Density-matrix conditions for the Petersen graph in the attractive Hubbard model

The 10 sites have one orbital each, and the 15 bonds are 1–2–3–4–5, 1–5, 1–6, 2–7, 3–8, 4–9, 5–10, 6–8, 6–9, 7–9, 7–10 and 8–10. The Hamiltonian is H = −t Σ hᵢⱼ + U Σ nᵢ↑nᵢ↓, where hᵢⱼ = Σσ (c†ᵢσ cⱼσ + h.c.) hops along a bond. Here t = −1 and U = −6, so energies are in units of |t|.

We bound E₀, the lowest energy of this finite lattice model with nine electrons and any spin, by minimizing ⟨H⟩ under conditions that every two-electron density matrix obeys. The dual solutions are verified in interval arithmetic.

Bounds are rounded outwards (lower ones down, upper ones up, after a tiny safety margin that can shift even round values). Gaps, gains and their percentages come from the printed numbers.

The one-electron levels are −2 (four times), 1 (five times) and 3, so nine free electrons leave an open shell, with one in the five orbitals at 1. The best determinant found gives E₀ ≤ −29.299 and a Lanczos vector of spin 1/2 over 52,920 determinants gives E₀ ≤ −31.354, a correlation energy of 2.055.

Averaged over spin rotations and the 120 permutations of the sites that preserve H, the one- and two-electron density matrices have 47 distinct entries, which fix ⟨H⟩ and are tied by ⟨Σnᵢ⟩ = 9 and ⟨c†c(Σnᵢ − 9)⟩ = 0. Condition D asks for ⟨A†A⟩ ≥ 0 for every combination A of products cc, which gives blocks of 55 singlet and 45 triplet pairs. Alone, it lets all 36 electron pairs take the ground state of two electrons with the one-body terms divided by 8. That energy is at least −6.0312 for a singlet and −0.5001 for a triplet, so E₀ ≥ 36×(−6.0312) = −217.1232.

Q does the same for c†c†, and G for c†c less a constant, with 100 charge and 100 spin operators. T1 and T2 ask for ⟨A†A + AA†⟩ ≥ 0 with A made of ccc or of c†cc, in which three-electron terms cancel; T2 has 1000 spin-½ and 450 spin-3/2 operators. Symmetry splits the blocks further.

conditions | largest block | seconds | E₀ ≥ | gap/correlation energy
DQ | 19 | 0.1 | −217.002 | 9034%
DG | 28 | 0.2 | −34.054 | 131%
DQG | 28 | 0.2 | −33.796 | 119%
DQG + T1 | 84 | 1 | −33.504 | 105%
DQG + T2 terms within a bond | 31 | 0.3 | −33.796 | 119%
DQG + T2 terms on any two sites | 76 | 0.5 | −33.508 | 105%
DQG + T1 + T2 | 256 | 13 | −33.124 | 86%
DQG at Sᶻ = ½, without the spin average | 55 | 0.8 | −32.668 | 64%

The optima found violate the missing conditions by these lowest eigenvalues, for A with a unit vector of coefficients over distinct products of spin orbitals.

optimum | Q (singlet, triplet) | G (charge, spin) | T1 (spin ½, 3/2) | T2 (spin ½, 3/2)
D | −0.053, −0.053 | −3.7, −3.7 | −0.58, −0.58 | −3.7, −3.7
DQ | imposed | −3.5, −3.5 | −0.50, −0.50 | −3.5, −3.5
DG | −0.068, −0.036 | imposed | −0.12, −0.080 | −0.15, −0.11
DQG | imposed | imposed | −0.075, −0.048 | −0.091, −0.060
DQG + T1 | imposed | imposed | imposed | −0.042, −0.028

A most violated T2 operator at the DQG optimum has 0.4%, 38.9% and 60.7% of its weight on one, two and three sites. Of the 0.672 that T1 and T2 gain together, T1 alone brings 43% and T2 within bonds 0%. Taking one block out of DQG lowers its unrounded bound by 182.837 for G's spin block, 0.274 for G's charge block, 0.194 for Q's singlets and 0.034 for D's singlets, and by under 0.001 for D's triplets or Q's triplets. Some of the uncertified optimal moments compare with the symmetry-averaged trial state's as follows.

moment | DQ | DQG | all five | trial state
⟨n₁↑n₁↓⟩ | 3.591 | 0.377 | 0.368 | 0.335
⟨h₁₂⟩ | −0.103 | −0.745 | −0.737 | −0.750
⟨S₁·S₂⟩ | −0.004 | −0.028 | −0.033 | −0.031
natural occupation 4 | 1.000 | 1.709 | 1.698 | 1.715
natural occupation 5 | 0.854 | 0.400 | 0.410 | 0.395
natural occupation 6 | 0.854 | 0.400 | 0.410 | 0.395

As the electron number N varies, the first three rungs give these lower bounds.

N | best determinant | trial spin | E₀ ≤ | DQ | DG | DQG | last gap/correlation energy
5 | −16.179 | 1/2 | −17.471 | −61.239 | −19.241 | −19.241 | 137%
6 | −21.030 | 0 | −22.726 | −91.194 | −23.069 | −23.069 | 20%
7 | −23.261 | 1/2 | −24.998 | −127.163 | −26.888 | −26.888 | 109%
8 | −28.043 | 0 | −29.919 | −169.140 | −30.681 | −30.681 | 41%
9 | −29.299 | 1/2 | −31.354 | −217.002 | −34.054 | −33.796 | 119%
10 | −33.669 | 0 | −35.662 | −270.001 | −36.876 | −36.526 | 43%
11 | −35.258 | 1/2 | −36.788 | −222.993 | −39.574 | −39.154 | 155%